Heat-bath dynamics of the paths of a 3-state Markov chain

A doubly infinite sequence of the letters a, b, c is a stationary Markov chain, whose transition matrix is [[2,3,0], [1,1,3], [2,1,2]]/5. At rate 1 each site is redrawn given all the others. Bound the generator's gap Δ in equilibrium.

All bounds are rounded outwards (lower ones down, upper ones up). The percentage width comes from the printed bounds.

Minus the generator is H = Σhᵢ, with projectors hᵢ = 1 − (conditional average over site i). In each context, with a dot for that site, the odds of a:b:c are
4:3:0 in a·a
2:1:0 in a·b
2:1:6 in b·a
3:1:3 in b·b
0:1:2 in b·c
4:1:4 in c·a
6:1:2 in c·b
0:3:4 in c·c
Elsewhere its value is forced.
The moves connect all fillings of 2 or more sites, so only constants are invariant.

Path coupling gives Δ ≥ κ if a one-site difference between two copies always heals faster, by κ, than it spreads. The same update rule extends to forbidden configurations, so the copies may pass through those. The difference heals at rate 1, and spreads at the total variation by which it shifts a neighbour's law. When the site beyond is a, b, c, that is:
difference | left | right | worst total
a/b | 2/21, 5/21, 2/9 | 2/3, 3/7, 2/3 | 19/21
a/c | 4/7, 2/9, 4/9 | 4/9, 2/9, 4/7 | 8/7
b/c | 2/3, 3/7, 2/3 | 2/9, 5/21, 2/21 | 19/21
So κ = 1 − 8/7 = −1/7, which fails.

H² is H plus anticommutators, and only nearby ones can be negative. They obey {hᵢ,hⱼ} ≥ −c(hᵢ + hⱼ), with c the largest canonical correlation below 1 between the two sites, given the rest. The leading cases, one for each nonzero value:
context | joint weights | c²
a··a | [[8,6,0], [6,3,18], [0,0,0]] | 0.411
a··b | [[4,2,0], [3,1,3], [0,0,0]] | 116/441
a··c | [[0,2,0], [0,1,2], [0,0,0]] | 4²/(2·3·3·2) = 4/9
b··a | [[4,3,0], [2,1,6], [12,3,12]] | 107163x² − 22896x + 400 = 0, x = 0.194
b··b | [[6,3,0], [3,1,3], [18,3,6]] | 35721x² − 5076x + 100 = 0, x = 0.118
c··a | [[8,6,0], [2,1,6], [8,2,8]] | 321489x² − 108864x + 1600 = 0, x = 0.323
So c ≤ 2/3: H² ≥ (1 − 2c)H has coefficient −1/3 and fails.

The transfer matrix on a, b, c is [[2,3,0], [1,1,3], [2,1,2]]/5. From (x − 1)(25x² + 2) = 0 its top eigenvalue is 1, with eigenvector (1, 1, 1). So P(aa) = 2/15, P(ab) = 1/5, P(ba) = 1/15, P(bb) = 1/15, P(bc) = 1/5, P(ca) = 2/15, P(cb) = 1/15, P(cc) = 2/15.

Upper bounds. A test function Σₓe^(ikx)uₓ gives Δ ≤ f/S, its Dirichlet form over its variance, per site. Below, [w] is 1 where the string w occurs and 0 elsewhere. For u = [b] at k = 2π/3, f sums probability × rate × |change|² over one direction of each move that contributes: (c→b)a 2/15 × 1/9 × 1; a(b→a)a 1/25 × 4/7 × 1; a(b→a)b 1/25 × 2/3 × 1; b(b→a)a 1/75 × 2/9 × 1; b(b→a)b 1/75 × 3/7 × 1; b(c→b)b 1/25 × 1/7 × 1; b(c→b)c 2/25 × 1/3 × 1; c(b→a)a 1/75 × 4/9 × 1; c(b→a)b 1/75 × 2/3 × 1; c(c→b)b 2/75 × 1/9 × 1; c(c→b)c 4/75 × 3/7 × 1. S is the Fourier sum of the covariances at all distances. The best few distinct bounds from each length of string, with k the best multiple of π/2 or π/3 for each u:
u | mean | covariance at distance 0, 1, … | k | S | f | Δ ≤
[a] | 1/3 | 2/9, 1/45, −4/225 | π/3 | 51/193 | 706/4725 | 0.566
[b] | 1/3 | 2/9, −2/45, −4/225 | 2π/3 | 56/193 | 46/315 | 0.504
[a] − [b] | 0 | 2/3, −1/15, −4/75 | 2π/3 | 153/193 | 298/675 | 0.557
[a] − [c] | 0 | 2/3, 2/15, −4/75 | π/3 | 168/193 | 2134/4725 | 0.519
[ab] | 1/5 | 4/25, −1/25, −2/125 | π/2 | 112/575 | 22/175 | 253/392
[ca] | 2/15 | 26/225, −4/225, −4/225 | π/2 | 266/1725 | 76/675 | 46/63
[abc] | 3/25 | 66/625, −9/625, −9/625 | 2π/3 | 0.139 | 61/625 | 0.703
[bca] | 2/25 | 46/625, −4/625, −4/625 | 2π/3 | 0.0964 | 632/7875 | 0.833
Optimizing u on 2, 3, 4, 5, 6 sites (5, 13, 34, 89, 233 parameters, 0.5 s) gives Δ ≤ 0.3417, 0.33504, 0.33454, 0.33452, 0.33451 at k = π/2.

Lower bounds. Let εₘ be the least nonzero level of m consecutive terms with the worst fixed boundary. Terms more than 1 apart commute, so their products are ≥ 0, and ‖h‖ ≤ 1. Squaring the block and adding its translates, as Knabe did, then gives Δ ≥ (mεₘ − 1)/(m − 1). Gosset and Mozgunov's weights j(m + 1 − j) on the terms give (28/27)(ε₆ − 3/28) at m = 6. A semidefinite program also finds a γ for which H² − γH splits into positive m-term pieces and positive distant products, so Δ ≥ γ.
m | largest matrix | εₘ ≥ | that boundary | Knabe | Gosset–Mozgunov | unknowns in the program | γ | seconds
2 | 8 | 1/3 | a…c | none | none | 16 | 0.237 | 0.05
3 | 21 | 0.3532 | a…a | 0.0298 | 0.0738 | 155 | 0.3264 | 0.1
4 | 55 | 0.3291 | a…c | 0.105 | 0.153 | 1180 | 0.3329 | 1
5 | 144 | 0.3404 | a…a | 0.1755 | 0.216 | 8394 | 0.33419 | 97
6 | 377 | 0.3312 | a…c | 0.197 | 0.232 | – | not run | 0.6

So 0.33419 ≤ Δ ≤ 0.33451, a width of 0.096% of the upper bound.